Delsarte–Yudin and Cohn–Woo three-point bounds for 5 particles on the sphere S² with the exponential repulsion exp(−1.2r)

N = 5 classical particles lie on the unit sphere in ℝ³, and r is the chord between two. The energy E sums exp(−1.2r) over all 10 pairs, and E₀ is its minimum.

Bounds are rounded outwards (lower ones down, upper ones up). The percentages that pairs and triples leave or close come from the printed bounds.

Write exp(−1.2r) as f(t), with t = x·y = 1 − r²/2. The zonal polynomials of S² are P₁ = t, P₂ = (3t² − 1)/2, P₃ = (5t³ − 3t)/2, P₄ = (35t⁴ − 30t² + 3)/8, … By the addition theorem, each structure factor S_k = 1 + (2/5) Σ_pairs P_k(t) is a sum of squares. For h = Σ c_k P_k,
E = 12.5 c₀ − 2.5 h(1) + Σ_pairs (f − h) + 2.5 Σ_(k≥1) c_k S_k,
so E₀ ≥ 12.5 c₀ − 2.5 h(1) if h ≤ f and c₁, c₂, … ≥ 0.

Where should h touch f? The uniform moments are ⟨t^j⟩ = 0, 1/3, 0, … If S₁ to S_m vanished, a particle's 4 partners would have Σ t^j = 5⟨t^j⟩ − 1 = −1, 2/3, −1, … up to j = m. Rule m, the Gauss or Radau quadrature for these sums, puts w partners at each root t of a polynomial. As f's derivatives are nonnegative, its Hermite interpolant there is an h ≤ f. Each has c_k ≥ 0, and proves E₀ ≥ 2.5 Σ w f. The last column is the rule's own 1 + Σ w P_(m+1)(t), which no real configuration can make negative. All entries are calculated from the unrounded t and w.
m | polynomial | t (w) | f(t) | lower bound | S_(m+1)
1 | 4t + 1 | −1/4 (4) | 0.1500 | 1.4996 | −0.63
2 | (t + 1)(9t + 1) | −1 (0.63), −1/9 (3.38) | 0.09072, 0.1672 | 1.5520 | 0.93
At m = 3, 3t² + 6t + 1 has a root outside (−1, 1). Rule 2 has S₄ = 2.7, S₅ = −0.29, S₆ = 0.83, S₇ = 1.1, S₈ = 2.2. Imposing S_k ≥ 0 up to k = 14 gives 1.5529.

For an explicit h of degree 2, round the nodes to −1, −0.1, −0.1 (doubled where h is tangent). Calculated unrounded and shown to 5 decimals, f's divided differences are
order 0: 0.09072, 0.16866, 0.16866
order 1: 0.0866, 0.13645
order 2: 0.05539
h = 0.09072 + 0.0866(t + 1) + 0.05539(t + 1)(t + 0.1)
= 0.18286 + 0.14753t + 0.05539t²
= 0.20132 + 0.14753 P₁ + 0.03693 P₂.
Here f − h = (t + 1)(t + 0.1)² f⁽³⁾(ξ)/6 ≥ 0, h(1) = 0.3858 and E₀ ≥ 1.552.

Could real particles follow rule 2? Call its shells A, B. The polynomials ℓ_a = Σ ℓ_ak P_k that are 1 on shell a and 0 on the others are −0.125 − 1.125 P₁, 1.125 + 1.125 P₁. Sums of their products would be uniform averages, so a pair in shell c, at t, would carry 5 Σ ℓ_ak ℓ_bk P_k(t)/n_k − ℓ_a(1)δ_bc − ℓ_b(1)δ_ac triangles with the other sides a and b, where n_k = 1, 3 counts harmonics. The table uses the unrounded t and ℓ.
ab on c | Gram determinant | count
AA on A | −4 | 0.469
AB on A | −1.235 | −0.844
BB on A | −0.049 | 4.219
AA on B | −1.235 | −0.156
AB on B | −0.049 | 0.781
BB on B | 0.96 | 1.594
The count is negative for AB on A and AA on B. The count is positive, although a negative determinant forbids the triangle, for AA on A, BB on A and AB on B.

For three distinct particles x, y, z let u = x·y, v = x·z, p = y·z − uv and q = (1 − u²)(1 − v²). The zonal polynomials of the azimuths about x become Q₀ = 1, Q₁ = p, Q₂ = 2p² − q, Q₃ = 4p³ − 3pq, Q₄ = 8p⁴ − 8p²q + q², Q₅ = 16p⁵ − 20p³q + 5pq², … Averaged over triples, M_k[i, j] = 3⟨u^i v^j Q_k⟩ + ⟨u^(i+j) (1 − u²)^k⟩ is positive semidefinite, by the same addition theorem, and the Gram determinant requires q ≥ p². A semidefinite program adds this up to total degree D, and interval arithmetic verifies its bound.
D | moments | nearest shells t (w) with w > 0.06, uncertified | lower bound | seconds
4 | 10 | −1 (0.5), −0.52 (0.7), −0.05 (2.8) | 1.56109 | 0.2
6 | 22 | −1 (0.4), −0.5 (1.2), 0 (2.4) | 1.565418366 | 0.8

The best of 1000 numerical descents has, numerically, the point group D3h and 2 kinds of site (3 + 2). Its pairs lie at t = −1 (×1), −1/2 (×3), 0 (×6), where f = 0.09072, 0.1251, 0.1832. Its verified energy gives 1.565418366 ≤ E₀ ≤ 1.565418367. Random positions average 2.4012, so the correlation energy (the amount that the upper bound saves) is 0.8358. Pairs alone leave 1.5% of the correlation energy. Triples close 65.4% of that at D = 4 and over 99.9% at D = 6, leaving under 10⁻⁵%.

At D = 4 the gain over pairs (uncertified) falls to 91% without M₀, under 1% without M₁ and 34% without M₂. It stays above 95% without q ≥ p². At D = 6, no pair's slack can exceed the gap, so interval bounds on it show that a ground state has every r in [1.414, 1.415], [1.731, 1.733] or [1.999, 2].